Lattice gas on a chain with the infinite-range repulsion 216/r³, altered at short range

Each site of an infinite chain holds at most one classical particle, and every pair at distance r costs V(r) = 216/r³, except that V(4) = 8. Bound the least energy per site, E₀, over all configurations of density θ = 1/5, 2/7, 4/11 or 5/9.

Bounds, including those on the terms of a sum, are rounded outwards (lower ones down, upper ones up). Gaps come from the printed bounds.

Number the particles along the chain. The distance from one to its k-th successor is an integer with mean k/θ. If a potential U is convex, Jensen's inequality says that it costs least when that distance takes only the two nearest integers. Summing over k gives Hubbard's lower bound.

Here V = 216, 27, 8, 8, 1.728, 1, … is not convex, as its second difference is −6.272 at r = 4. The greatest convex U below V differs from it in U(4) = 4.864.

Another bound treats distances below R exactly, by a linear program over the frequencies of R-site windows. The positive tail can be dropped, or kept as a convex potential by extending it linearly inwards. For R = 5 the extension is 116/25, 3.912, 3.184 and 2.456 at r = 1, 2, 3 and 4, which leaves 5284/25, 23.088, 4.816 and 5.544 for the windows. Hubbard's bound on the convex part is then added to theirs.

At θ = 1/5, k = 1 costs at least U(5) = 1.728 per particle. Each further step in k adds 5 to the distances, and all those terms add at least 0.34915. The sum, times θ, gives E₀ ≥ 0.41543. Particles at ⌊k/θ⌋ repeat 10000 and have just these distances, at all of which U = V, so they are a ground state, and the same series, rounded up, gives E₀ ≤ 0.41544.

At θ = 2/7, k = 1 to 2 cost at least (U(3) + U(4))/2 = 6.432 and U(7) ≥ 0.6297 per particle. Each further 2 in k adds 7 to the distances, and all those terms add at least 0.3910. The sum, times θ, gives E₀ ≥ 2.1293. The most even pattern, 1001000 repeated, has E ≤ 2.5774. Repeating 10010010010000 does better, with E ≤ 2.1547. So Hubbard's bound leaves a gap of 1.2% of that energy. The table gives the lower bounds from windows, with their gaps.

R | tail dropped | tail kept
5 | 1.7142 (20%) | 2.1293 (1.2%)
6 | 1.8377 (15%) | 2.1293 (1.2%)
8 | 1.9805 (8.1%) | 2.1525 (0.10%)
10 | 2.0620 (4.3%) | 2.1544 (0.014%)

So 2.1544 ≤ E₀ ≤ 2.1547.

At θ = 4/11, k = 1 to 4 cost at least (U(2) + 3U(3))/4 = 12.75, (U(5) + U(6))/2 = 1.364, (3U(8) + U(9))/4 ≥ 0.39048 and U(11) ≥ 0.16228 per particle. Each further 4 in k adds 11 to the distances, and all those terms add at least 0.25432. The sum, times θ, gives E₀ ≥ 5.4258. Particles at ⌊k/θ⌋ repeat 10100100100 and have just these distances, at all of which U = V, so they are a ground state, and the same series, rounded up, gives E₀ ≤ 5.4259.

At θ = 5/9, k = 1 to 5 cost at least (U(1) + 4U(2))/5 = 64.8, (2U(3) + 3U(4))/5 = 6.1184, (3U(5) + 2U(6))/5 = 1.4368, (4U(7) + U(8))/5 ≥ 0.5881 and U(9) ≥ 0.2962 per particle. Each further 5 in k adds 9 to the distances, and all those terms add at least 0.6107. The sum, times θ, gives E₀ ≥ 41.027. The most even pattern, 110101010 repeated, has E ≤ 42.074. No period of up to 18 sites does better. So Hubbard's bound leaves a gap of 2.5%.

R | tail dropped | tail kept
5 | 40.444 (3.9%) | 42.073 (0.0024%)
6 | 41.020 (2.5%) | 42.073 (0.0024%)
8 | 41.493 (1.4%) | 42.073 (0.0024%)
10 | 41.714 (0.86%) | 42.073 (0.0024%)

So 42.073 ≤ E₀ ≤ 42.074, which meet to within rounding.

The linear programs took 0.3 s.